Testing second-order perturbation theory for a hindered plane rotor

(a) A plane rotor has H = −d²/dθ² + V with V = cos 2θ, on 2π-periodic functions and in units of its rotational constant. E₀ is its lowest energy among states odd in θ. Let C be the energy through second order in P = V. First order is too high and the second-order term is negative, which suggests E₀ ≥ C. Prove or refute this.
(b) As in (a), with V = 4 cos 2θ.

Bounds are rounded outwards (lower ones down, upper ones up), and energy variances are rounded up. Gaps and percentages come from the rounded numbers as printed.

(a) Writing ψ = f(θ) sin θ turns H into −∇² + V on f, where ∇²f = f″ + 2f′ cot θ, with weight sin²θ, and V gains the constant 1. With c = cos θ ∈ [−1, 1] and the constant 1 included, V = 2c².

Without P = 2c² − 1 the state is φ = 1, at energy 1. Averaging over the normalized measure, ⟨cⁿ⁺²⟩/⟨cⁿ⟩ = (n + 1)/(n + 4) and odd moments vanish, so ⟨c²⟩ = 1/4 and ⟨c⁴⟩ = 1/8. Then the first order is ⟨2c² − 1⟩ = 1/2 − 1 = −1/2. The correction gφ solves −∇²g = 1/2 − 2c², and matching powers gives g = −c²/4. The second order is
  ⟨g(P + 1/2)⟩ = ⟨−c⁴/2 + c²/8⟩ = −1/16 + 1/32 = −1/32
so C = 1 − 1/2 − 1/32 = 15/32 = 0.46875.

Let E₁ be the next level in this sector. Without V, level n is n(n + 2). Since
  V = 2c² ≥ 0
min–max gives E₁ ≥ 3. If E₁ ≥ ρ, then (H − E₀)(H − ρ) ≥ 0, so a state of mean energy η < ρ and variance σ² gives Temple's bounds η − σ²/(ρ − η) ≤ E₀ ≤ η.

For f = 1 − 5c²/24, Hf = −5c⁴/12 + c²/3 + 5/12. Averaging over the normalized measure, ⟨cⁿ⁺²⟩/⟨cⁿ⟩ = (n + 1)/(n + 4) and odd moments vanish, so ⟨c²⟩ = 1/4, ⟨c⁴⟩ = 1/8, ⟨c⁶⟩ = 5/64 and ⟨c⁸⟩ = 7/128. Then
  ‖f‖² = ⟨25c⁴/576 − 5c²/12 + 1⟩ = 25/4608 − 5/48 + 1 = 4153/4608
  (f, Hf) = ⟨25c⁶/288 − 35c⁴/72 + 71c²/288 + 5/12⟩ = 125/18432 − 35/576 + 71/1152 + 5/12 = 869/2048
  ‖Hf‖² = ⟨25c⁸/144 − 5c⁶/18 − 17c⁴/72 + 5c²/18 + 25/144⟩ = 175/18432 − 25/1152 − 17/576 + 5/72 + 25/144 = 1237/6144
so η = (869/2048)/(4153/4608) = 7821/16612 and σ² = (1237/6144)/(4153/4608) − (7821/16612)² < 0.00174. Thus E₀ ≥ 7821/16612 − 0.00174/(3 − 7821/16612) > 0.47011. That exceeds C, so the claim is true here.

So 0.47011 ≤ E₀ ≤ 0.47081, a gap of 0.048% of the height above the bottom of the well (1.47). Numerically (uncertified) E₀ ≈ 0.470654. On the same scale the lower bound misses it by 0.037%, and the upper by 0.011%. C = 0.46875 lies below the numerical E₀ by 0.13% of that scale.

(b) With c = cos θ ∈ [−1, 1] and the constant 1 included, V = 8c² − 3.

Without P = 8c² − 4 the state is φ = 1, at energy 1. Averaging over the normalized measure, ⟨cⁿ⁺²⟩/⟨cⁿ⟩ = (n + 1)/(n + 4) and odd moments vanish, so ⟨c²⟩ = 1/4 and ⟨c⁴⟩ = 1/8. Then the first order is ⟨8c² − 4⟩ = 2 − 4 = −2. The correction gφ solves −∇²g = 2 − 8c², and matching powers gives g = −c². The second order is
  ⟨g(P + 2)⟩ = ⟨−8c⁴ + 2c²⟩ = −1 + 1/2 = −1/2
so C = 1 − 2 − 1/2 = −3/2 = −1.5.

For real W(θ), integrating ‖f′ + Wf‖² by parts gives H = A†A + U, with A = d/dθ + W and U = V + div W − W², where div W = W′ + 2W cot θ. As A†A ≥ 0, E₀ ≥ inf U, and a number lies under U if the difference can be written with no negative term. With W = ac sin θ, U = a²c⁴ + (−a² + 4a + 8)c² − a − 3, and inf U is largest near a = −1.57. For W = −(8c/5) sin θ,
  div W = 8/5 − 32c²/5 and W² = 64c²/25 − 64c⁴/25
  U = 64c⁴/25 − 24c²/25 − 7/5
  U + 149/100 = 64c⁴/25 − 24c²/25 + 9/100 = (64/25)(c² − 3/16)² ≥ 0
so E₀ ≥ −149/100 = −1.49. That exceeds C, so the claim is true here.

Upper bound. The mean energy of any trial state is at least E₀. Take f = 1 − 2c²/3, so that f′ = (4c/3) sin θ. Averaging over the normalized measure, ⟨cⁿ⁺²⟩/⟨cⁿ⟩ = (n + 1)/(n + 4) and odd moments vanish, so ⟨c²⟩ = 1/4, ⟨c⁴⟩ = 1/8 and ⟨c⁶⟩ = 5/64. Then
  norm = ⟨4c⁴/9 − 4c²/3 + 1⟩ = 1/18 − 1/3 + 1 = 13/18
  kinetic = ⟨−16c⁴/9 + 16c²/9⟩ = −2/9 + 4/9 = 2/9
  potential = ⟨32c⁶/9 − 12c⁴ + 12c² − 3⟩ = 5/18 − 3/2 + 3 − 3 = −11/9
and E₀ ≤ (2/9 − 11/9)/(13/18) = −18/13 < −1.38461.

A more flexible state does better. Take f = 1 − 4c²/5 + c⁴/5, so that f′ = (8c/5 − 4c³/5) sin θ. With ⟨c⁸⟩ = 7/128 and ⟨c¹⁰⟩ = 21/512 as well,
  norm = ⟨c⁸/25 − 8c⁶/25 + 26c⁴/25 − 8c²/5 + 1⟩ = 7/3200 − 1/40 + 13/100 − 2/5 + 1 = 2263/3200
  kinetic = ⟨−16c⁸/25 + 16c⁶/5 − 128c⁴/25 + 64c²/25⟩ = −7/200 + 1/4 − 16/25 + 16/25 = 43/200
  potential = ⟨8c¹⁰/25 − 67c⁸/25 + 232c⁶/25 − 398c⁴/25 + 64c²/5 − 3⟩ = 21/1600 − 469/3200 + 29/40 − 199/100 + 16/5 − 3 = −767/640
and E₀ ≤ (43/200 − 767/640)/(2263/3200) = −3147/2263 < −1.39063.

So −1.49000 ≤ E₀ ≤ −1.39063, a gap of 3.8% of the height above the bottom of the well (2.61). Numerically (uncertified) E₀ ≈ −1.390677. On the same scale the lower bound misses it by 3.8%, and the upper bounds −1.38461 and −1.39063 by 0.23% and 0.0018%. C = −1.5 lies below the numerical E₀ by 4.2% of that scale.